Metropolis dynamics of an Ising chain with a three-spin coupling

Each site of an infinite chain has a spin + or −. A configuration's weight has a factor 2 for each triple of consecutive spins whose product is + and 1/2 for each pair of equal neighbours. Each site flips at the rate min(1, new weight/old weight). Bound the generator's gap Δ in equilibrium.

All bounds are rounded outwards (lower ones down, upper ones up). The percentage width comes from the printed bounds, as does the percentage after “at least”, which is rounded down.

Minus the generator is H = Σhᵢ, where hᵢ flips site i (the dot), and is a projector times the sum g of its two rates:
context | + → − | − → + | g
++·++ ++·−− +−·−+ −−·++ | 1/2 | 1 | 3/2
++·+− ++·−+ +−·++ −+·++ −+·−− −−·+− | 1 | 1/2 | 3/2
+−·+− −+·+− −+·−+ | 1 | 1/8 | 9/8
+−·−− −−·−+ | 1/8 | 1 | 9/8
−−·−− | 1/32 | 1 | 33/32

Path coupling gives Δ ≥ κ if a one-site difference between two copies always heals faster, by κ, than it spreads. It spreads to a neighbour at the difference of that neighbour's two flip rates. The worst contexts, one for each net rate:
context | healing rate | spreading rates at offsets −2,−1,1,2 | net
+++−·+−++ | 9/8 | 1/2, 1/2, 7/8, 1/2 | −5/4
+++−·+−−− | 9/8 | 1/2, 1/2, 31/32, 1/2 | −43/32
−+−−·−−+− | 33/32 | 3/8, 7/8, 7/8, 3/8 | −47/32
++−−·−−+− | 33/32 | 1/2, 7/8, 7/8, 3/8 | −51/32
++−−·−−++ | 33/32 | 1/2, 7/8, 7/8, 1/2 | −55/32
So it fails.

On 2 free sites (in parentheses) between fixed ones, the slowest blocks of H are
++(++,+−,−+,−−)++ (and 2 more with this spectrum): [[2,−1,−1,0], [−2,4,0,−2], [−2,0,4,−2], [0,−1,−1,2]]/2, eigenvalues 0, 1, 2, 3
+−(++,+−,−+,−−)−+: [[16,−8,−8,0], [−1,2,0,−1], [−1,0,2,−1], [0,−8,−8,16]]/8, eigenvalues 0, 1/4, 2, 9/4
+−(++,+−,−+,−−)−− (and 1 more with this spectrum): [[64,−32,−32,0], [−16,20,0,−4], [−4,0,5,−1], [0,−32,−32,64]]/32, characteristic polynomial x(x − 2)(256x² − 712x + 225), eigenvalues 0, (89 − √4321)/64, 2, (89 + √4321)/64
−+(++,+−,−+,−−)+− (and 2 more with this spectrum): [[16,−8,−8,0], [−4,12,0,−8], [−4,0,12,−8], [0,−1,−1,2]]/8, characteristic polynomial x(2x − 3)(8x² − 30x + 21), eigenvalues 0, (15 − √57)/8, 3/2, (15 + √57)/8
−−(++,+−,−+,−−)−−: [[64,−32,−32,0], [−16,17,0,−1], [−16,0,17,−1], [0,−32,−32,64]]/32, eigenvalues 0, 17/32, 2, 81/32

On 3 free sites, the slowest blocks of H are
+−(+++,++−,+−+,+−−,−++,−+−,−−+,−−−)+− (and 1 more with this spectrum): [[24,−8,−8,0,−8,0,0,0], [−4,20,0,−8,0,−8,0,0], [−4,0,16,−8,0,0,−4,0], [0,−1,−1,3,0,0,0,−1], [−4,0,0,0,16,−8,−4,0], [0,−1,0,0,−1,3,0,−1], [0,0,−8,0,−8,0,24,−8], [0,0,0,−8,0,−8,−4,20]]/8, characteristic polynomial x(x − 2)(2x − 7)(8x² − 19x + 5)(16x³ − 126x² + 291x − 189), eigenvalues 0, (19 − √201)/16, 1.10, 2, (19 + √201)/16, …
+−(+++,++−,+−+,+−−,−++,−+−,−−+,−−−)−+: [[96,−32,−32,0,−32,0,0,0], [−16,80,0,−32,0,−32,0,0], [−4,0,36,−16,0,0,−16,0], [0,−16,−32,52,0,0,0,−4], [−16,0,0,0,80,−32,−32,0], [0,−4,0,0,−4,9,0,−1], [0,0,−32,0,−16,0,52,−4], [0,0,0,−32,0,−32,−32,96]]/32, eigenvalues 0, 0.295, (33 − √177)/16, 1.82, 2.23, …

A short certificate, checked exactly, is M = 0.5{h₁,h₂} + 0.5{h₂,h₃} + {h₁,h₃} + ΣᵢΣ_P aᵢ(P) g(P) Pᵢ ≥ 0, where h = Σg(P) P, with one projector P for each context:
context | g | a₁, a₂, a₃ | g − Σa
++·++ | 3/2 | 0.05, 1.2, 0.12 | 0.13
++·+− | 3/2 | 0.38, 0.7, 0.29 | 0.13
++·−+ | 3/2 | 0.35, 0.05, 0.97 | 0.13
++·−− | 3/2 | 0.4, 0.15, 0.82 | 0.13
+−·++ | 3/2 | 1, 0.05, 0.32 | 0.13
+−·+− | 9/8 | 0.48, 0.52, −0.01 | 0.135
+−·−+ | 3/2 | 0.55, 0.3, 0.52 | 0.13
+−·−− | 9/8 | 0.45, 0.6, −0.06 | 0.135
−+·++ | 3/2 | 0.3, 0.7, 0.37 | 0.13
−+·+− | 9/8 | 0.01, 0.95, 0.03 | 0.135
−+·−+ | 9/8 | −0.01, 0.52, 0.48 | 0.135
−+·−− | 3/2 | 0.33, 0.31, 0.73 | 0.13
−−·++ | 3/2 | 0.81, 0.15, 0.41 | 0.13
−−·+− | 3/2 | 0.73, 0.31, 0.33 | 0.13
−−·−+ | 9/8 | −0.05, 0.58, 0.46 | 0.135
−−·−− | 33/32 | −0.09, 1.08, −0.09 | 0.13125
The anticommutators have total weight 1 at each distance up to 2, as in H², and farther terms commute and have products ≥ 0. So the translates of M add up to at most H² − 0.13H, and Δ ≥ 0.13.

The transfer matrix on ++, +−, −+, −− is [[2,2,0,0], [0,0,2,2], [1,4,0,0], [0,0,4,1]]/2. From 4x⁴ − 6x³ − 6x² − 6x + 9 = 0 its top eigenvalue is 2.262, with left vector (1, 2.674, 2.524, 1.517) and right (1, 1.262, 1.337, 1.517). Unrounded, these give P(+++) = 0.044, P(++−) = 0.056, P(+−+) = 0.157, P(+−−) = 0.178, P(−++) = 0.056, P(−+−) = 0.280, P(−−+) = 0.178, P(−−−) = 0.051.

Upper bounds. A test function Σₓe^(ikx)uₓ gives Δ ≤ f/S, its Dirichlet form over its variance, per site. Below, [w] is 1 where the string w occurs and 0 elsewhere. For u = [+−−+] at k = 2π/3, f sums probability × rate × |change|² over one direction of each move that contributes: ++(−→+)−+ 0.0230 × 1/2 × 1; ++(−→+)−−+ 0.00508 × 1 × 1; −+(−→+)−+ 0.116 × 1/8 × 1; −+(−→+)−−+ 0.0256 × 1/2 × 1; +−(−→+)++ 0.0230 × 1/2 × 1; +−(−→+)+− 0.116 × 1/8 × 1; +−(−→+)−−+ 0.00679 × 1 × 1; +−−(−→+)++ 0.00508 × 1 × 1; +−−(−→+)+− 0.0256 × 1/2 × 1; +−−(−→+)−+ 0.00679 × 1 × 1; +−−(−→+)−−+ 0.00150 × 1 × 4; +−−(−→+)−−− 0.000426 × 1 × 1; −−−(−→+)−−+ 0.000426 × 1 × 1. S is the Fourier sum of the covariances at all distances, and both come from unrounded values. The best few distinct bounds from each length of string, with k the best multiple of π/2 or π/3 for each u:
u | mean | covariance at distance 0, 1, … | k | S | f | Δ ≤
spin | −0.130 | 0.983, −0.360, 0.0473 | 2π/3 | 1.51 | 0.753 | 0.499
[+−] | 0.336 | 0.223, −0.113, 0.0185 | 2π/3 | 0.3630 | 0.2373 | 0.654
[−−] | 0.229 | 0.177, −0.00185, −0.0413 | 2π/3 | 0.298 | 0.149 | 0.500
[+−−] | 0.178 | 0.147, −0.0319, −0.0319 | 2π/3 | 0.2898 | 0.1803 | 0.623
[−+−] | 0.280 | 0.202, −0.0785, 0.0310 | 2π/3 | 0.293 | 0.148 | 0.506
[+−−+] | 0.139 | 0.120, −0.0193, −0.0193, 0.0287 | 2π/3 | 0.234 | 0.108 | 0.462
Optimizing u on 3, 4, 5, 7, 9 sites (4, 8, 16, 64, 256 parameters, 0.7 s) gives Δ ≤ 0.328, 0.3182, 0.3161, 0.3156, 0.3156 at k = 35π/48.

Lower bounds. Let εₘ be the least nonzero level of m consecutive terms with the worst fixed boundary. Terms more than 2 apart commute, so their products are ≥ 0, and ‖h‖ ≤ 3/2. Squaring the block and adding its translates, as Knabe did, then gives Δ ≥ (mεₘ − 2² × 3/2)/(m − 2), which no length below makes positive. More flexibly, a semidefinite program makes Σᵢⱼhᵢhⱼ/(m − |i − j|) − γΣhᵢ/m + Y⊗1 − 1⊗Y ≥ 0 on the block, where Y acts on the excited states of m − 1 terms, within each class of strings that they connect. Over all translates Y cancels and only distant products are missing, so H² ≥ γH and Δ ≥ γ.
m | largest matrix | εₘ ≥ | that boundary | unknowns in Y | γ | seconds
3 | 8 | 0.2949 | +−…−+ | 96 | 0.257 | 0.09
4 | 16 | 0.3168 | +−…+− | 448 | 0.298 | 0.2
5 | 32 | 0.2890 | +−…−+ | 1920 | 0.3109 | 2
6 | 64 | 0.2902 | +−…−+ | 7936 | 0.3140 | 78
7 | 128 | 0.3033 | +−…+− | – | not run | 0.1
8 | 256 | 0.3036 | +−…−+ | – | not run | 0.6

What mattered at m = 5. Each version of that inequality is limited by a worst block state (uncertified), whose products at distance 0, 1, … add up to about the best γ, in units of its energy. With Y = 0 it has 20, 23, 14, 23, 20% of its energy on successive terms, whereas Y forces equal shares.
version | % of its energy in the leading contexts | products by distance | γ
Y = 0 | +−·+−: 22, −+·−+: 22, +−·−−: 11, −−·−+: 11, the rest: 34 | 1.2277, −1.0101, −0.2184, 0.0145, 0.0025 | 0.0162
no products beyond distance 2 | +−·+−: 19, −+·−+: 19, −+·−−: 13, −−·+−: 13, the rest: 36 | 1.281, −0.771, −0.233 | 0.277
full | +−·+−: 16, −+·−+: 16, −+·−−: 13, −−·+−: 13, the rest: 42 | 1.299, −0.748, −0.260, 0.016, 0.004 | 0.3109

So 0.3140 ≤ Δ ≤ 0.3156, a width of 0.51% of the upper bound. The level ε₈ ≤ 0.3037, with 14, 15, 8, 13, 13, 8, 15, 14% of its energy on successive terms, lies at least 3.2% below Δ: the ends put it inside the bulk gap.